The equation of state of the Hubbard model on a chain with four-rings and three sites per cell

Spin-½ electrons move on an infinite one-dimensional lattice with sites A, B and C in each cell. Each cell's bonds, with the far end's cell offset in brackets, are of four types:
  α: A–C
  β: B–C
  γ: A–B(1), B–A(1)
  δ: B–B(1)
Coordination numbers are 3 for A, 5 for B, and 2 for C.

  H = −Σ_bonds t T_ij + Σ_sites U d_i,

with T_ij = Σ_σ (c†_iσ c_jσ + h.c.), n_i = n_i↑ + n_i↓ and d_i = n_i↑ n_i↓. Here t = 1 and U = 4. Let e(n) be the ground-state energy per site at n electrons per site. What do bounds on it prove about the chemical potential, the charge gap at n = 1 and phase separation?

Bounds are rounded outwards (lower ones down, upper ones up), the lines' intercepts down and trial values Φ up. Percentages come from the printed numbers.

Lower bounds come from Anderson's argument. In a symmetry-averaged state equivalent terms have equal means, so one cell of H − μ Σ n_i has the same mean as any cluster operator h with the same total coefficient for each type of term. That mean is at least the lowest level of h over all particle numbers. The coefficients are optimized on the sites A0 B0 C0 B1, and then on B0 A1 B1 C1 A2 B2 C2 B3, there with T_ij and S_i·S_j allowed on further pairs (S_i the spin at i), in 6 s a point. Sites are named by position, so B1 is site B of cell 1. Upper bounds are from matrix-product states of bond dimension up to 56. The gap between the two is given relative to the energy that the upper bound gains over uncorrelated sites, filled at random so as to minimize just the on-site terms.

At n = 1, with sites numbered from 1 as listed, the coefficients on four sites, at μ = 2, round to
  h = −T_13 − T_23 − 2 T_14 − T_24 + 4 d_1 − 0.49 d_2 + 4.49 d_4 + 4 d_3 − 2 n_1 + 0.24 n_2 − 2.24 n_4 − 2 n_3.
With 0, 1, 2, … electrons the lowest levels are about 0.00, −4.54, −8.07, −9.52, −9.814, −9.53, −8.08, −4.54, 0.00. The proved minimum gives e ≥ [−9.8145 + 2 × 3]/3 ≥ −1.272.

The table's other lower bounds, including all those on 8 sites, come from separate certificates that are not shown. Unless stated otherwise, what follows uses the better lower bound in each row. Each certificate holds at every density, as a line of slope μ below e(n).
n | lower bound, 4 sites | lower bound, 8 sites | upper bound | uncorrelated sites | gap | the better bound's line
1/6 | −0.625 | −0.601 | −0.553 | 0 | 8.7% | −0.042 − 3.356n
1/3 | −1.147 | −0.941 | −0.854 | 0 | 10% | −0.623 − 0.956n
1/2 | −1.512 | −1.077 | −0.985 | 0 | 9.3% | −0.88 − 0.395n
2/3 | −1.489 | −1.097 | −1.025 | 0 | 7.0% | −1.248 + 0.226n
5/6 | −1.415 | −1.014 | −0.904 | 0 | 12% | −1.682 + 0.801n
1 | −1.272 | −0.839 | −0.727 | 0 | 15% | −2.839 + 2n
7/6 | −0.748 | −0.347 | −0.237 | 0.667 | 12% | −4.08 + 3.199n
Exactly, e(0) = 0 and e(2) = 4.

Since e is convex, its slopes on either side of n lie between those of any chords to a lower and a higher density. The best chords give:
  n = 1/6: μ ≥ (−0.601 − 0)/(1/6) ≥ −3.61 and μ ≤ (−0.854 + 0.601)/(1/6) ≤ −1.51
  n = 1/3: μ ≥ (−0.941 + 0.553)/(1/6) ≥ −2.33 and μ ≤ (−0.985 + 0.941)/(1/6) ≤ −0.26
  n = 1/2: μ ≥ (−1.077 + 0.854)/(1/6) ≥ −1.34 and μ ≤ (−1.025 + 1.077)/(1/6) ≤ 0.32
  n = 2/3: μ ≥ (−1.097 + 0.985)/(1/6) ≥ −0.68 and μ ≤ (−0.727 + 1.097)/(1/3) ≤ 1.11
  n = 5/6: μ ≥ (−1.014 + 1.025)/(1/6) ≥ 0.06 and μ ≤ (−0.727 + 1.014)/(1/6) ≤ 1.73
  n = 1: μ ≥ (−0.839 + 1.025)/(1/3) ≥ 0.55 and μ ≤ (−0.237 + 0.839)/(1/6) ≤ 3.62
  n = 7/6: μ ≥ (−0.347 + 0.727)/(1/6) ≥ 2.28 and μ ≤ (4 + 0.347)/(5/6) ≤ 5.22
The charge gap at n = 1, the jump of the slope, is at most 3.62 − 0.55 = 3.07. Chords cannot show that it is positive.

If two densities coexist, e is linear between them. That rules out these pairs, and any that enclose them:
  0 and 1/3: mixed with weights 1/2 and 1/2, they have energy at least −0.471, but e(1/6) ≤ −0.553;
  1/6 and 1/2: mixed with weights 1/2 and 1/2, they have energy at least −0.839, but e(1/3) ≤ −0.854;
  1/3 and 5/6: mixed with weights 1/3 and 2/3, they have energy at least −0.990, but e(2/3) ≤ −1.025;
  1/2 and 1: mixed with weights 2/3 and 1/3, they have energy at least −0.998, but e(2/3) ≤ −1.025;
  5/6 and 7/6: mixed with weights 1/2 and 1/2, they have energy at least −0.681, but e(1) ≤ −0.727;
  1 and 2: mixed with weights 5/6 and 1/6, they have energy at least −0.033, but e(7/6) ≤ −0.237.

At a given μ the density minimizes e − μn. A line a + sn and a trial value Φ of e − μn then require a + (s − μ)n ≤ Φ.
  At μ = −2 the state with n = 1/6 reaches −0.219, so n ≥ (−0.219 + 0.042)/(−3.356 + 2) ≥ 0.13 and n ≤ (−0.219 + 0.623)/(−0.956 + 2) ≤ 0.39.
  At μ = −0.5 the state with n = 1/2 reaches −0.735, so n ≥ (−0.735 + 0.623)/(−0.956 + 0.5) ≥ 0.24 and n ≤ (−0.735 + 1.248)/(0.226 + 0.5) ≤ 0.71.
  At μ = 0.5 the state with n = 2/3 reaches −1.358, so n ≥ (−1.358 + 0.880)/(−0.395 − 0.5) ≥ 0.53 and n ≤ (−1.358 + 2.839)/(2 − 0.5) ≤ 0.99.
  At μ = 2 the state with n = 1 reaches −2.727, so n ≥ (−2.727 + 1.682)/(0.801 − 2) ≥ 0.87 and n ≤ (−2.727 + 4.080)/(3.199 − 2) ≤ 1.13.